The best order of 7 unequal parallel dipoles in a linear harmonic trap

7 classical particles move on the x axis: 4 of kind A (moment q = 2, trap energy x²), 2 of kind B (moment q = 3, trap energy 1.5x²) and 1 of kind C (moment q = 9, trap energy 4.5x²). A pair at distance r adds qq′/r³. Find the order in the ground state, and enclose its energy E₀.

Bounds, including the cost of other orders, are rounded outwards (lower ones down, upper ones up), and the closest rival's energy down and its slack up. Percentages come from the printed bounds.

Clusters first. Write each trap energy as kx²/2. The k total 23, so Lagrange's identity bounds the trap energy below by Σ_pairs kk′r²/46, and each pair can be minimized alone.
pair | number | energy | best r | minimum
AA | 6 | (2/23)r² + 4/r³ | 2.332 | 0.7883
AB | 8 | (3/23)r² + 6/r³ | 2.332 | 1.1824
AC | 4 | (9/23)r² + 18/r³ | 2.332 | 3.5473
BB | 1 | (9/46)r² + 9/r³ | 2.332 | 1.7737
BC | 2 | (27/46)r² + 27/r³ | 2.332 | 5.3210
So E₀ ≥ 40.79. The sum of a triple's three such pair energies has the minimum (certified as below) AAA 3.123 (×4), ABA 3.997 (×12), ACA 8.895 (×6), ABB 5.338 (×4), ACB 11.530 (×8), BCB 14.579 (×1). Each pair lies in 5 triples, and dividing the total by 5 gives E₀ ≥ 48.39. The 35 clusters of 4, divided by 10, give 58.31. The 21 clusters of 5, divided by 10, give 66.37.

In a fixed order each pair energy is convex in x′ − x, so it lies above its tangent at trial positions, a constant force 3qq′/r⁴. The particles then decouple. With G the net force on one from the others, minimizing kx²/2 − Gx gives E ≥ E_trial − Σ (kx − G)²/(2k) for that whole order. Take AABCBAA at −3.81, −2.65, −1.51, 0, 1.51, 2.65, 3.81. For each later particle, a row gives the distance, the pair energy and the force on that particle.
A₁ | 1.16, 2.563, 6.627 | 2.3, 0.493, 0.643 | 3.81, 0.325, 0.256 | 5.32, 0.04, 0.022 | 6.46, 0.015, 0.007 | 7.62, 0.009, 0.004
A₂ | 1.14, 4.05, 10.657 | 2.65, 0.967, 1.095 | 4.16, 0.083, 0.06 | 5.3, 0.027, 0.015 | 6.46, 0.015, 0.007
B₃ | 1.51, 7.842, 15.58 | 3.02, 0.327, 0.325 | 4.16, 0.083, 0.06 | 5.32, 0.04, 0.022
C₄ | 1.51, 7.842, 15.58 | 2.65, 0.967, 1.095 | 3.81, 0.325, 0.256
B₅ | 1.14, 4.05, 10.657 | 2.3, 0.493, 0.643
A₆ | 1.16, 2.563, 6.627
particle | G | kx | slack
A₁ | −7.559 | −7.62 | 0.00093
A₂ | −5.207 | −5.3 | 0.0022
B₃ | −4.687 | −4.53 | 0.0041
C₄ | 0 | 0 | 0
B₅ | 4.687 | 4.53 | 0.0041
A₆ | 5.207 | 5.3 | 0.0022
A₇ | 7.559 | 7.62 | 0.00093
The rows' pair energies sum to 3.445 + 5.142 + 8.292 + 9.134 + 4.543 + 2.563, and the trap adds 49.918. The minimum for AABCBAA is therefore in [83.022, 83.038].

trial for AABCBAA | lower | upper | gap/E₀
equal spacing 1.3 from −3.9, matched to the equilibrium | −33 | 87 | 145%
equilibrium rounded to 0.1 | 79.0 | 83.2 | 5.1%
equilibrium rounded to 0.01 | 83.022 | 83.038 | 0.019%
equilibrium rounded to 0.001 | 83.03546 | 83.03644 | 0.0012%
Measured from the final upper bound, the cluster bounds leave 51%, 42%, 30% and 20%.

The closest rival, AABCABA, taken at −3.816, −2.659, −1.523, −0.015, 1.367, 2.474, 3.749, has the unbalanced forces −0.006, 0.022, −0.022, −0.021, 0.031, 0.007, −0.011, so it can't go below its energy less its slack, 83.700 − 0.001 = 83.699. Certifying all 54 orders (up to reflection) at their equilibria, in interval arithmetic, took 0.1 s. The table has the lowest 14 and the highest two.
rank | order | spacings | E, at least
1 | AABCBAA | 1.16, 1.14, 1.51, 1.51, 1.14, 1.16 | 83.03641
2 | AABCABA | 1.16, 1.14, 1.51, 1.38, 1.11, 1.27 | 83.700
3 | AAACBBA | 1.15, 1.03, 1.40, 1.49, 1.21, 1.28 | 83.709
4 | ABACABA | 1.27, 1.11, 1.38, 1.38, 1.11, 1.27 | 84.37
5 | AABBCAA | 1.14, 1.12, 1.15, 1.46, 1.50, 1.19 | 84.82
6 | AAABCBA | 1.14, 1.01, 1.06, 1.46, 1.59, 1.30 | 84.94
7 | AABACBA | 1.14, 1.11, 1.05, 1.34, 1.59, 1.30 | 85.13
8 | AAACBAB | 1.15, 1.03, 1.40, 1.48, 1.10, 1.19 | 85.31
9 | AABCAAB | 1.16, 1.13, 1.51, 1.37, 1.00, 1.18 | 85.37
10 | AACBABA | 1.18, 1.50, 1.46, 1.04, 1.08, 1.26 | 85.82
11 | AAACABB | 1.15, 1.03, 1.40, 1.36, 1.08, 1.30 | 85.82
12 | AACABBA | 1.18, 1.50, 1.33, 1.03, 1.19, 1.26 | 85.94
13 | ABACAAB | 1.27, 1.10, 1.38, 1.37, 1.00, 1.18 | 86.04
14 | ABAACBA | 1.26, 1.08, 0.95, 1.33, 1.59, 1.30 | 86.21
53 | BABAAAC | 1.15, 1.05, 0.99, 0.89, 0.90, 1.31 | 103.24
54 | BBAAAAC | 1.26, 1.02, 0.89, 0.88, 0.89, 1.31 | 104.41
The first equilibrium's energy is at most 83.03642. So 83.03641 ≤ E₀ ≤ 83.03642, and the ground state is AABCBAA. Any inequivalent order costs at least 0.66 more, about 0.79% of E₀.